Quantum Max Cut on a graph with 11 vertices and 18 edges

On 11 qubits, hᵢⱼ = (1 − SWAPᵢⱼ)/2 projects on a singlet. Bound the top eigenvalue λ of Σ hᵢⱼ over the 18 edges 1–2, 1–4, 2–3, 2–6, 3–4, 3–8, 3–10, 4–5, 4–6, 5–6, 5–9, 6–7, 7–8, 7–9, 8–9, 8–11, 9–10, 10–11.

Bounds are rounded outwards (lower ones down, upper ones up). Percentages come from the printed bounds, and the share of λ that the matching achieves is rounded down.

Any state's score bounds λ from below. A maximum cut, {1,3,6,9,11} | {2,4,5,7,8,10}, misses 4–5, 7–8, and scores 16/2 as a product state. Singlets on the matching 1–4, 3–10, 5–9, 6–7, 8–11 leave 1/4 on the other edges, and score 5 + 13/4 = 8.25.

From above, a star of d edges has Σh ≤ (d+1)/2, so the positive parts of 2⟨h⟩ − 1 form a fractional matching. Its dual, yᵢ + yⱼ ≥ 1 with y = 1/2 on every vertex, gives λ ≤ (18 + 5.5)/2 = 11.75.

Squares of Hermitian operators are nonnegative, and expand by h² = h and {hᵢⱼ, hᵢₖ} = (hᵢⱼ + hᵢₖ − hⱼₖ)/2. Images are under (1 11)(2 10)(4 8)(5 7)(6 9).
  (3 − 2(h₁,₂ + h₁,₄))² = 9 − 6(h₁,₂ + h₁,₄) − 2h₂,₄, weight 28, 2 images
  (2 − (h₁,₂ + h₂,₃ + h₂,₆))² = 4 − 2(h₁,₂ + h₂,₃ + h₂,₆) − 0.5(h₁,₃ + h₁,₆ + h₃,₆), weight 63, 2 images
  (5 − 2(h₂,₃ + h₃,₄ + h₃,₈ + h₃,₁₀))² = 25 − 10(h₂,₃ + h₃,₄ + h₃,₈ + h₃,₁₀) − 2(h₂,₄ + h₂,₈ + h₂,₁₀ + h₄,₈ + h₄,₁₀ + h₈,₁₀), weight 17
  (7 − 3(h₁,₄ + h₃,₄ + h₄,₅) − 2h₄,₆)² = 49 − 21(h₁,₄ + h₃,₄ + h₄,₅) − 15h₄,₆ − 4.5(h₁,₃ + h₁,₅ + h₃,₅) − 3(h₁,₆ + h₃,₆ + h₅,₆), weight 6, 2 images
  (2 − (h₄,₅ + h₅,₆ + h₅,₉))² = 4 − 2(h₄,₅ + h₅,₆ + h₅,₉) − 0.5(h₄,₆ + h₄,₉ + h₆,₉), weight 48, 2 images
  (9 − 4h₂,₆ − 3(h₄,₆ + h₅,₆) − 5h₆,₇)² = 81 − 34h₂,₆ − 27(h₄,₆ + h₅,₆) − 40h₆,₇ − 6(h₂,₄ + h₂,₅) − 10h₂,₇ − 4.5h₄,₅ − 7.5(h₄,₇ + h₅,₇), weight 5, 2 images
  (3 − 2(h₄,₅ + h₄,₆ + h₅,₆))² = 9 − 6(h₄,₅ + h₄,₆ + h₅,₆), weight 8, 2 images
The weighted sum is ≥ 0, with constant 2×28×9 + 2×63×4 + 17×25 + 2×6×49 + 2×48×4 + 2×5×81 + 2×8×9 = 3359. Dropping non-edges, each coefficient of −h should reach 296:
  1–2, 10–11: 28×6 + 63×2 = 294, short by 2 each
  1–4, 8–11: 28×6 + 6×21 = 294, short by 2 each
  2–3, 3–10: 63×2 + 17×10 = 296
  2–6, 9–10: 63×2 + 5×34 = 296
  3–4, 3–8: 17×10 + 6×21 = 296
  4–5, 7–8: 6×21 + 48×2 + 5×4.5 + 8×6 = 292.5, short by 3.5 each
  4–6, 8–9: 6×15 + 48×0.5 + 5×27 + 8×6 = 297
  5–6, 7–9: 6×3 + 48×2 + 5×27 + 8×6 = 297
  5–9, 6–7: 48×2 + 5×40 = 296
Since h ≤ 1, λ ≤ (3359 + 15)/296 < 11.3987.

Diagonalization certifies 10.29220 ≤ λ ≤ 10.29221. Measured from the lower end, the stars are 14% off and these squares 11%. At level k of a hierarchy, a semidefinite program finds the best sum of squares of degree-k polynomials in Paulis or swaps:
  Pauli level 1 (30 moments): λ ≤ 15.0587, 46% off
  swap level 1 (540 moments, 0.1 s): λ ≤ 10.5930, 2.9% off
  Pauli level 2 (540 moments, 0.3 s): λ ≤ 10.4097, 1.1% off
  swap level 1 plus products of two edges (2430 moments, 9 s): λ ≤ 10.29282, 0.0060% off

Uncertified ⟨h⟩ at swap level 1 (in brackets, the top eigenstate), for one edge of each symmetry class: 0.74 (0.68) on 1–2, 0.71 (0.78) on 1–4, 0.59 (0.60) on 2–3, 0.56 (0.56) on 2–6, 0.59 (0.58) on 3–4, 0.43 (0.16) on 4–5, 0.46 (0.51) on 4–6, 0.49 (0.60) on 5–6, 0.73 (0.67) on 5–9. The relaxation puts 17.745 on the 55 pairs within {1…11}, where a total spin ≥ 1/2 allows (11 − 1)(11 + 3)/8 = 17.5. That constraint alone gives 10.5392, closing 18% of the gap.

Total spin 11/2 scores 0. For each lower total spin S, the top eigenvalue, and its bound from swap level 1 with ⟨hS²⟩ = S(S+1)⟨h⟩ imposed:
  S = 9/2, irrep [10,1], dimension 11 − 1 = 10: 3.246; bound 3.270
  S = 7/2, irrep [9,2], dimension 55 − 11 = 44: 6.047; bound 6.212
  S = 5/2, irrep [8,3], dimension 165 − 55 = 110: 8.084; bound 8.371
  S = 3/2, irrep [7,4], dimension 330 − 165 = 165: 9.519; bound 9.802
  S = 1/2, irrep [6,5], dimension 462 − 330 = 132: 10.292; bound 10.538
Only S = 1/2 has a bound reaching λ.

By the printed squares alone, the matching achieves 8.25/11.3987 ≥ 72.3% of λ. With an integral matching the star formula would read (18 + 5)/2 = 11.5, and the squares prove that too.